Building the Kantorovich potential of five electrons on 11 sites of a face-centred cubic lattice

A finite lattice model has five electrons, at most one per site. With coordinates in units of 1/√2, the sites are A (1,1,0), B (3,3,0), C (1,0,1), D (0,1,1), E (2,1,1), F (3,2,1), G (1,1,2), H (3,1,2), J (1,3,2), K (2,1,3), L (1,2,3). The Coulomb pair energy 36/r is rounded to w = 36, 25, 21, 18, 16, 15, 14 at squared distances r² = 1, 2, 3, 4, 5, 6, 7. The mean occupations are ρ = A 0.45, B 0.25, C 0.45, D 0.4, E 0.65, F 0.5, G 0.6, H 0.45, J 0.4, K 0.45, L 0.4. A plan is a mixture of configurations (lists of occupied sites) with these means, and V is the least mean repulsion of any plan. No quantum state with these occupations has less.

The pair energies are
   B  C  D  E  F  G  H  J  K  L
A 18 36 36 36 21 25 18 18 16 16
B    14 14 21 36 15 18 18 14 14
C       36 36 18 36 21 16 21 18
D          25 16 36 16 21 18 21
E             36 36 36 21 25 21
F                21 36 21 21 18
G                   25 25 36 36
H                      18 36 21
J                         21 36
K                            36

Given any potential u on the sites, call a configuration's repulsion minus its sum of u its net energy. If c is the lowest of the 462 net energies, averaging gives V ≥ c + Σ u_i ρ_i. Start from u = 0. The lowest configurations are ABCJK, ABDHL, BCDHJ, so V ≥ c = 18 + 36 + 18 + 16 + 14 + 18 + 14 + 16 + 21 + 21 = 192.

If every lowest configuration has at most k electrons in a set S, but ρ(S) > k, raising u on S by δ gains δ(ρ(S) − k), until a fuller configuration ties. Each step scans many sets for an S with a large gain. It lists the configurations that are lowest, then one that ties with them soonest and its present net energy. A site written twice counts double, and is raised by 2δ.
1. S = ACDEG has ρ = 2.55 but gets 2 from ABCJK, ABDHL, BCDHJ. BCDEL has 3 there, at 220, so δ = 28. Now u = (28, 0, 28, 28, 28, 0, 28, 0, 0, 0, 0), c = 136, V ≥ 207.4.
2. S = EFGHKL has ρ = 3.05 but gets at most 2 from ABCJK, ABDHL, BCDEL, BCDHJ. ABGHL has 3 there, at 206 − 28 − 28 = 150, so δ = 14. Now u = (28, 0, 28, 28, 42, 14, 42, 14, 0, 14, 14), c = 108, V ≥ 222.1.
3. S = CEFGHJKL has ρ = 3.9 but gets at most 3 from ABDHL, ABGHL, BCDEL. ACFGL has 4 there, at 245 − 28 − 28 − 14 − 42 − 14 = 119, so δ = 11. Now u = (28, 0, 39, 28, 53, 25, 53, 25, 11, 25, 25), c = 75, V ≥ 232.
4. S = ADEFGHJK has ρ = 3.9 but gets at most 3 from ABGHL, ACFGL, BCDEL, CDEFL. AFGJK has 5 there, at 225 − 28 − 25 − 53 − 11 − 25 = 83, so δ = 8/2 = 4. Now u = (32, 0, 39, 32, 57, 29, 57, 29, 15, 29, 25), c = 63, V ≥ 235.6.
5. S = CEGHK has ρ = 2.6 but gets 2 from ABGHL, ACFGL, AFGJK, CDEFL, DEFJK. ACFGK has 3 there, at 251 − 32 − 39 − 29 − 57 − 29 = 65, so δ = 2. Now u = (32, 0, 41, 32, 59, 29, 59, 31, 15, 31, 25), c = 59, V ≥ 236.8.
6. S = CEGHJKL has ρ = 3.4 but gets 3 from ABGHL, ACFGK, ACFGL, AFGJK, BDEGK, CDEFL, DEFJK. ACGHJ has 4 there, at 238 − 32 − 41 − 59 − 31 − 15 = 60, so δ = 1. Now u = (32, 0, 42, 32, 60, 29, 60, 32, 16, 32, 26), c = 56, V ≥ 237.2.
7. S = AE has ρ = 1.1 but gets at most 1 from ABGHL, ACFGK, ACFGL, ACGHJ, AFGJK, BCGHJ, BDEGK, CDEFL, DEFJK. ABEGK has 2 there, at 242 − 32 − 60 − 60 − 32 = 58, so δ = 2. Now u = (34, 0, 42, 32, 62, 29, 60, 32, 16, 32, 26), c = 54, V ≥ 237.4.
8. S = BCEFGHJKL has ρ = 4.15 but gets 4 from ABEGK, ABGHL, ACFGK, ACFGL, ACGHJ, AEGHJ, AFGJK, BDEGK, CDEFL, DEFJK. BCEJK has 5 there, at 207 − 42 − 62 − 16 − 32 = 55, so δ = 1. Now u = (34, 1, 43, 32, 63, 30, 61, 33, 17, 33, 27), c = 50, V ≥ 237.55.
9. S = EFGHKL has ρ = 3.05 but gets at most 3 from ABEGK, ABGHL, ACFGK, ACFGL, ACGHJ, AEGHJ, AFGJK, BCEJK, BDEGK, CDEFL, CEFJK, DEFJK. AEFGL has 4 there, at 266 − 34 − 63 − 30 − 61 − 27 = 51, so δ = 1. Now u = (34, 1, 43, 32, 64, 31, 62, 34, 17, 34, 28), c = 47, V ≥ 237.6.
10. S = CDGHJKL has ρ = 3.15 but gets at most 3 from ABEGK, ABGHL, ACFGK, ACFGL, AEFGL, AEGHJ, AFGJK, BDEGK, CDEFL, CEFJK, DEFGK, DEFJK. ACGHJ has 4 there, at 238 − 34 − 43 − 62 − 34 − 17 = 48, so δ = 1. Now u = (34, 1, 44, 33, 64, 31, 63, 35, 18, 35, 29), c = 44, V ≥ 237.75.
11. S = ACDEHHKKL has ρ = 4.15 but gets at most 4 from ABGHL, ACFGK, ACFGL, ACGHJ, AEGHJ, AFGJK, BDEGK, CDEFL, CEFJK, DEFGK, DEFJK. AEGHL has 5 there, at 270 − 34 − 64 − 63 − 35 − 29 = 45, so δ = 1. Now u = (35, 1, 45, 34, 65, 31, 63, 37, 18, 37, 30), c = 40, V ≥ 237.9.

The lowest configurations can now be mixed into ρ, and such a plan attains the bound:
probability | configuration | repulsion | sum of u
0.15 | ABGHL | 18 + 25 + 18 + 16 + 15 + 18 + 14 + 25 + 36 + 21 = 206 | 166
0.15 | ACGHJ | 36 + 25 + 18 + 18 + 36 + 21 + 16 + 25 + 25 + 18 = 238 | 198
0.15 | CEFJK | 36 + 18 + 16 + 21 + 36 + 21 + 25 + 21 + 21 + 21 = 236 | 196
0.1 | AEGHJ | 36 + 25 + 18 + 18 + 36 + 36 + 21 + 25 + 25 + 18 = 258 | 218
0.1 | CDEFL | 36 + 36 + 18 + 18 + 25 + 16 + 21 + 36 + 21 + 18 = 245 | 205
0.1 | DEFGK | 25 + 16 + 36 + 18 + 36 + 36 + 25 + 21 + 21 + 36 = 270 | 230
0.1 | DEFKL | 25 + 16 + 18 + 21 + 36 + 25 + 21 + 21 + 18 + 36 = 237 | 197
0.05 | ACFGK | 36 + 21 + 25 + 16 + 18 + 36 + 21 + 21 + 21 + 36 = 251 | 211
0.05 | BDEGK | 14 + 21 + 15 + 14 + 25 + 36 + 18 + 36 + 25 + 36 = 240 | 200
0.05 | BDEHL | 14 + 21 + 18 + 14 + 25 + 16 + 21 + 36 + 21 + 21 = 207 | 167
Hence V = 0.15·206 + 0.15·238 + 0.15·236 + 0.1·258 + 0.1·245 + 0.1·270 + 0.1·237 + 0.05·251 + 0.05·240 + 0.05·207 = 237.9, which is 52.3 below the mean field, Σ_{i<j} w_ij ρ_i ρ_j ≈ 290.2. Relative to that 52.3, the gap was 88% initially, 11% after step 3, 1.3% after step 6, 0.57% after step 9 and 0.29% after step 10.

Other starting points would have given:
trial potential | u, rounded | lowest | V ≥ | gap
the Hartree potential Σ_{j≠i} w_ij ρ_j | 113, 88, 121, 114, 132, 110, 131, 117, 99, 115, 112 | BCDHL | 222.1 | 30%
the Fermi–Amaldi potential, 4/5 of Σ_{j≠i} w_ij ρ_j | 90, 70, 96, 91, 105, 88, 105, 93, 79, 92, 89 | BCDHL | 217.3 | 39%
the potential of ρ less the one unit of charge nearest the site (its own first) | 93, 65, 101, 92, 119, 92, 117, 97, 80, 95, 90 | ABGHL, BDEHL | 232.3 | 11%